Three-photon Rabi model with a Kerr term: can a converged truncation be trusted?

A doublet (σz = ±1, σ₊ = σ₋† = |↑⟩⟨↓|) couples to an untruncated oscillator a. In units of a's quantum,
H = a†a + σz + 0.008a†²a² + 0.1(a³ + a†³)(σ₊ + σ₋).
Among the states that H connects to |1,↓⟩ (one quantum), the lowest level seems to settle when a few are kept. Is that plateau the sector's ground energy?

Bounds are rounded outwards (lower ones down, upper ones up). Gaps and percentages come from the printed numbers.

a³σ₊ annihilates |1,↓⟩, and a†³σ₊ and a†³σ₋ alternately generate |1,↓⟩, |4,↑⟩, |7,↓⟩, |10,↑⟩, |13,↓⟩, …. In this chain d(n) = ⟨n|H|n⟩ and β(n) = ⟨n−1|H|n⟩², counting sites from 0.
|6j+1,↓⟩: d(2j) = (6j+1) − 1 + 0.008(6j+1)(6j) = 0.288j² + 6.048j, β(2j) = 0.01(6j+1)(6j)(6j−1).
|6j+4,↑⟩: d(2j+1) = (6j+4) + 1 + 0.008(6j+4)(6j+3) = 0.288j² + 6.336j + 5.096, β(2j+1) = 0.01(6j+4)(6j+3)(6j+2).
Thus d = 0, 5.096, 6.336, 11.72, 13.248, 18.92, 20.736, 26.696, … and β = 0, 0.24, 2.1, 7.2, 17.16, 33.6, 58.14, 92.4, ….

Cut after sites 1, 2, 3, 4, 6 and 8, the chain gives the upper bounds −0.04666837, −0.04982384, −0.05018282, −0.05023274, −0.05024355 and −0.05024416.

Further along, a flat wave of alternating sign has about this energy:
n | (d(n) + d(n+1))/2 | β(n+1) | β(n+2) | mean d minus both √β
2 | 9.028 | 7.2 | 17.16 | 2.20
4 | 16.084 | 33.6 | 58.14 | 2.66
10 | 40.708 | 359.04 | 466.2 | 0.168
20 | 93.268 | 2499.84 | 2874.3 | −10.3
40 | 241.588 | 18607.44 | 20002.5 | −36.3
100 | 1032.148 | 278178.24 | 286523.1 | −30.6
200 | 3501.748 | 2192556.24 | 2225444.1 | 529
400 | 12760.948 | 17409912.24 | 17540486.1 | 4400

For any weight q > 0, a link can lower the energy by at most qψ(n)² + (β/q)ψ(n−1)², by a completed square. So H ≥ diag R, with R(n) = d(n) − q(n) − β(n+1)/q(n+1) and q(0) = 0. The weights q(2j) = 0.00625(6j+1)(6j) and q(2j+1) = 0.00625(6j+4)(6j+3) give
R(2j) = 0.288j² + 6.048j − 0.00625(6j+1)(6j) − 1.6(6j+2) = 0.063j² − 3.5895j − 3.2,
R(2j+1) = 0.288j² + 6.336j + 5.096 − 0.00625(6j+4)(6j+3) − 1.6(6j+5) = 0.063j² − 3.5265j − 2.979.
So the lowest energy is E ≥ R(56) = −54.314.

Now keep up to 106 sites exact. Positive Schur pivots on those sites prove each lower bound. With S = d(0) − E ≈ 46.9:
last site kept | lower (pivots) | upper (chain cut there) | gap/S | time
13 | −54.4 (tail) | 0.0 | 1.2 | 6 ms
25 | −54.4 (tail) | −3.3 | 1.1 | 7 ms
42 | −54.4 (tail) | −21.1 | 0.71 | 9 ms
62 | −53.6 (tail) | −38.6 | 0.32 | 10 ms
83 | −47.83 | −46.34 | 0.032 | 10 ms
105 | −46.93089 | −46.93043 | 9.8e-6 | 20 ms
(tail): set by the least R further out.

So the plateau is misleading: E lies at least 46.88 below −0.05024416. The last trial state peaks on site 68, |205,↓⟩, with ⟨a†a⟩ ≈ 207 and ⟨σz⟩ ≈ −0.002, where the chain cut after site 8 has ⟨a†a⟩ ≈ 1.04 and ⟨σz⟩ ≈ −0.979 (uncertified). The first bound is short by 16% of S.